Diamagnetism and the Landau bound combined

(a) A particle in the plane has H = Π² + V, where Π = p − A and ħ = 2m = 1. The field curl A is B = 6r + 2, and V = r²/2 − 1/(2r). Enclose its lowest energy E₀ over all angular momenta.
(b) As in (a), with B = 6r + 8.

Bounds are rounded outwards (lower ones down, upper ones up). Gaps and percentages come from the rounded numbers as printed.

(a) As [Π₁, Π₂] = iB, Π² − B is a square. By the diamagnetic inequality also Π² ≥ div W − W² for any radial field W, with div W = W′ + W/r. Mixing them in shares θ and 1 − θ gives H ≥ U = V + θB + (1 − θ)(div W − W²).

θ = 0 with W = r/2 + 1/2 has
  U = r²/2 − 1/(2r) + (−r²/4 − r/2 + 3/4 + 1/(2r)) = r²/4 − r/2 + 3/4
  U − 1/2 = r²/4 − r/2 + 1/4 = (1/4)(r − 1)² ≥ 0
so E₀ ≥ 1/2 = 0.5.

θ = 1/2 with W = r + 3/2 has
  U = r²/2 − 1/(2r) + (1/2)(6r + 2) + (1/2)(−r² − 3r − 1/4 + 3/(2r)) = 3r/2 + 7/8 + 1/(4r)
  r(U − 83/40) = 3r²/2 − 6r/5 + 1/4 = (3/2)(r − 2/5)² + 1/100 ≥ 0
so E₀ ≥ 83/40 > 2.07.

Upper bound. Take A azimuthal, of size 2r² + r. Radial states see the potential 4r⁴ + 4r³ + 3r²/2 − 1/(2r). The state ψ = e^(−a²r²/2) has ⟨rⁿ⁺²⟩/⟨rⁿ⟩ = (n + 2)/(2a²) and ⟨r⟩ = √π/(2a), and kinetic energy a². So ⟨H⟩ = a² + 8/a⁴ + 3√π/a³ + 3/(2a²) − √π·a/2, which has a minimum near a = 1.90, and a = 2 gives E₀ ≤ 4 + 1/2 + 3√π/8 + 3/8 − √π = 39/8 − 5√π/8 < 3.77.

So 2.07 ≤ E₀ ≤ 3.77, a gap of 32% of ⟨Π²⟩ (5.29). Numerically (uncertified) E₀ ≈ 3.707. On the same scale the lower bounds 0.50 and 2.07 miss it by 61% and 31%, and the upper by 1.2%.

(b) θ = 0 with W = 1 has
  U = r²/2 − 1/(2r) + (1/r − 1) = r²/2 − 1 + 1/(2r)
  r(U + 1/3) = r³/2 − 2r/3 + 1/2 = (r − 2/3)²(r/2 + 2/3) + 11/54 ≥ 0
so E₀ ≥ −1/3 > −0.334.

θ = 3/4 with W = r + 5/2 has
  U = r²/2 − 1/(2r) + (3/4)(6r + 8) + (1/4)(−r² − 5r − 17/4 + 5/(2r)) = r²/4 + 13r/4 + 79/16 + 1/(8r)
  r(U − 99/16) = r³/4 + 13r²/4 − 5r/4 + 1/8 = (25/8)(r − 1/5)² + r³/4 + r²/8 ≥ 0
so E₀ ≥ 99/16 > 6.187.

Upper bound. Take A azimuthal, of size 2r² + 4r. Radial states see the potential 4r⁴ + 16r³ + 33r²/2 − 1/(2r). The state ψ = e^(−a²r²/2) has ⟨rⁿ⁺²⟩/⟨rⁿ⟩ = (n + 2)/(2a²) and ⟨r⟩ = √π/(2a), and kinetic energy a². So ⟨H⟩ = a² + 8/a⁴ + 12√π/a³ + 33/(2a²) − √π·a/2, which has a minimum near a = 2.49, and a = 5/2 gives E₀ ≤ 25/4 + 128/625 + 96√π/125 + 66/25 − 5√π/4 < 8.241.

So 6.187 ≤ E₀ ≤ 8.241, a gap of 20% of ⟨Π²⟩ (10.4). Numerically (uncertified) E₀ ≈ 8.2180. On the same scale the lower bounds −0.334 and 6.187 miss it by 82% and 20%, and the upper by 0.22%.